Gap of a valence-bond solid of spins 3/2 and 1

An infinite chain repeats the sites A, B, C, D, E, F, of spins 3/2, 1, 1, 3/2, 3/2, 3/2. H = Σhᵢ has P(5/2) on AB, P(2) on BC, P(5/2) on CD, P(2) + 2P(3) on DE, P(3) on EF and P(2) + 2P(3) on FA, where P(J) projects two neighbours on total spin J. Bound the bulk gap Δ.

All bounds are rounded outwards (lower ones down, upper ones up). The percentage width comes from the printed bounds, as does the percentage after “at least”, which is rounded down.

The ground state Ω has n = 1, 1, 1, 2, 1, 2 spin-½ singlets on AB, BC, CD, DE, EF, FA, which caps J at 3/2, 1, 3/2, 1, 2, 1, and is unique by the AKLT argument. With x = Sᵢ·Sᵢ₊₁:
AB, CD: J = 1/2, 3/2, 5/2 has x = −5/2, −1, 3/2, so h = (2x + 5)(x + 1)/20
BC: J = 0, 1, 2 has x = −2, −1, 1, so h = (x + 2)(x + 1)/6
DE, FA: J = 0, 1, 2, 3 has x = −15/4, −11/4, −3/4, 9/4, so h = −(4x + 15)(4x + 11)(4x − 17)/1920
EF: J = 0, 1, 2, 3 has x = −15/4, −11/4, −3/4, 9/4, so h = (4x + 15)(4x + 11)(4x + 3)/5760

Upper bounds. The single mode ΣuᵢSᵢᶻΩ is orthogonal to Ω. Sᵢᶻ raises a bond's total spin J by at most 1, so the bond costs K|uᵢ − uᵢ₊₁|², with K the product of the top J's probability, the mean squared matrix element and the first penalty. Correlations are ⟨SᵢᶻSⱼᶻ⟩ = (Sᵢ+1)(Sⱼ+1)/3 times −n/(n+2) for each bond between.
bond | J: probability | squared element | K | −n/(n+2)
AB | 1/2: 4/9, 3/2: 5/9 | 3/2 → 5/2: 3/10 | 1/6 | −1/3
BC | 0: 1/3, 1: 2/3 | 1 → 2: 5/18 | 5/27 | −1/3
CD | 1/2: 4/9, 3/2: 5/9 | 3/2 → 5/2: 3/10 | 1/6 | −1/3
DE | 0: 3/8, 1: 5/8 | 1 → 2: 2/3 | 5/12 | −1/2
EF | 0: 1/6, 1: 5/12, 2: 5/12 | 2 → 3: 7/20 | 7/48 | −1/3
FA | 0: 3/8, 1: 5/8 | 1 → 2: 2/3 | 5/12 | −1/2
For uᵢ = (−1)ⁱ a cell has energy 647/108 and squared norm 19606/969, so Δ ≤ 0.297. Optimizing a plane wave that alters Ω's matrix-product tensors on 1, 2, 3, 4 sites (18, 66, 202, 684 parameters, 3 s) gives Δ ≤ 0.285, 0.2585, 0.25739, 0.25728 at a phase per cell of 0. On 3 sites, waves with Sᶻ = 0, 1, 2 give 0.25739, 0.25739, 0.637.

On three sites the penalized spins of the two bonds overlap by 6j symbols. The lowest sectors of h₁ + h₂ with several states in which both bonds can be penalized:
sites | total spin | bond spins | overlaps | least nonzero level
ABC | 3/2 | 5/2 × 2 | [[√5/10]] | 20E² − 40E + 19 = 0, E = (10 − √5)/10
ABC | 5/2 | 5/2 × 2 | [[√30/10]] | 10E² − 20E + 7 = 0, E = (10 − √30)/10
CDE | 1 | 5/2 × 2 | [[√5/10]] | 20E² − 40E + 19 = 0, E = (10 − √5)/10
CDE | 2 | 5/2 × 2,3 | [[√35/10,√2/10]] | 100E³ − 400E² + 461E − 126 = 0, E = 0.3958
CDE | 3 | 5/2 × 2,3 | [[2√5/5,√5/5]] | 5E² − 20E + 19 = 0, E = (10 − √5)/5
DEF | 3/2 | 2,3 × 3 | [[√35/20], [1/20]] | 400E³ − 1600E² + 1963E − 728 = 0, E = 0.7023
DEF | 5/2 | 2,3 × 3 | [[√10/5], [1/5]] | 25E³ − 100E² + 113E − 28 = 0, E = 0.3429
DEF | 7/2 | 2,3 × 3 | [[√3/2], [1/2]] | 3/2
BCD has the same least levels as ABC.
FAB has the same least levels as CDE.
EFA has the same least levels as DEF.
Over all sectors, listed or not, the nonzero levels are at least 0.4522 on ABC and BCD; 0.3957 on CDE and FAB; 0.3429 on DEF and EFA. As H² ≥ Σ(hᵢ + hᵢ₊₁)² − Σhᵢ², and h² is at most its largest weight times h, H² ≥ γH holds with γ, set by DE, equal to 0.3957 + 0.3429 − 2, which is not positive.

Lower bounds. Let εₘ be the least nonzero level of m consecutive terms with open ends. Terms more than 1 apart commute, so their products are ≥ 0, and ‖h‖ ≤ 2. Squaring the block and adding its translates, as Knabe did, then gives Δ ≥ (mεₘ − 2)/(m − 1), which no length below makes positive. Gosset and Mozgunov's weights j(m + 1 − j) on the terms give (28/27)(ε₆ − 3/14) at m = 6. More flexibly, a semidefinite program makes Σᵢⱼhᵢhⱼ/(m − |i − j|) − γΣhᵢ/m + Y⊗1 − 1⊗Y ≥ 0 on the block, where Y acts on the excited states of m − 1 terms, within each total spin. Over all translates Y cancels and only distant products are missing, so H² ≥ γH and Δ ≥ γ.
m | largest matrix | εₘ ≥ | its total spin and sites | Gosset–Mozgunov | unknowns in Y | γ | seconds
2 | 4 | 0.3429 | 5/2, DEF | none | 8 | fails (≈ −0.23) | 0.06
3 | 11 | 0.3192 | 1, DEFA | none | 76 | 0.191 | 0.2
4 | 30 | 0.2909 | 2, CDEFA | none | 695 | 0.2532 | 0.9
5 | 81 | 0.2782 | 2, CDEFAB | none | 6494 | 0.25651 | 51
6 | 276 | 0.2761 | 2, BCDEFAB | 0.0641 | – | not run | 1

What mattered at m = 4. Each version of that inequality is limited by a worst block state (uncertified), whose products at distance 0, 1, … add up to about the best γ, in units of its energy. With Y = 0 it has 16, 34, 34, 16% of its energy on successive terms (averaged over degenerate states), whereas Y forces equal shares, on average over where the block starts.
version | % of its energy in the leading parts of h | products by distance | γ
Y = 0 | EF(3): 37, DE(2): 24, FA(2): 24, AB(5/2): 7, the rest: 8 | 1.0075, −1.0135, 0.1003, 0.0010 | 0.0954
no products beyond distance 1 | EF(3): 27, DE(2): 20, FA(2): 20, AB(5/2): 12, the rest: 21 | 1.0122, −0.9668 | 0.0453
full | EF(3): 25, DE(2): 20, FA(2): 20, AB(5/2): 13, the rest: 22 | 1.005, −0.841, 0.088, 0.002 | 0.2532

So 0.25651 ≤ Δ ≤ 0.25728, a width of 0.30% of the upper bound. The bound from the best explicit u above is too high by at least 15%.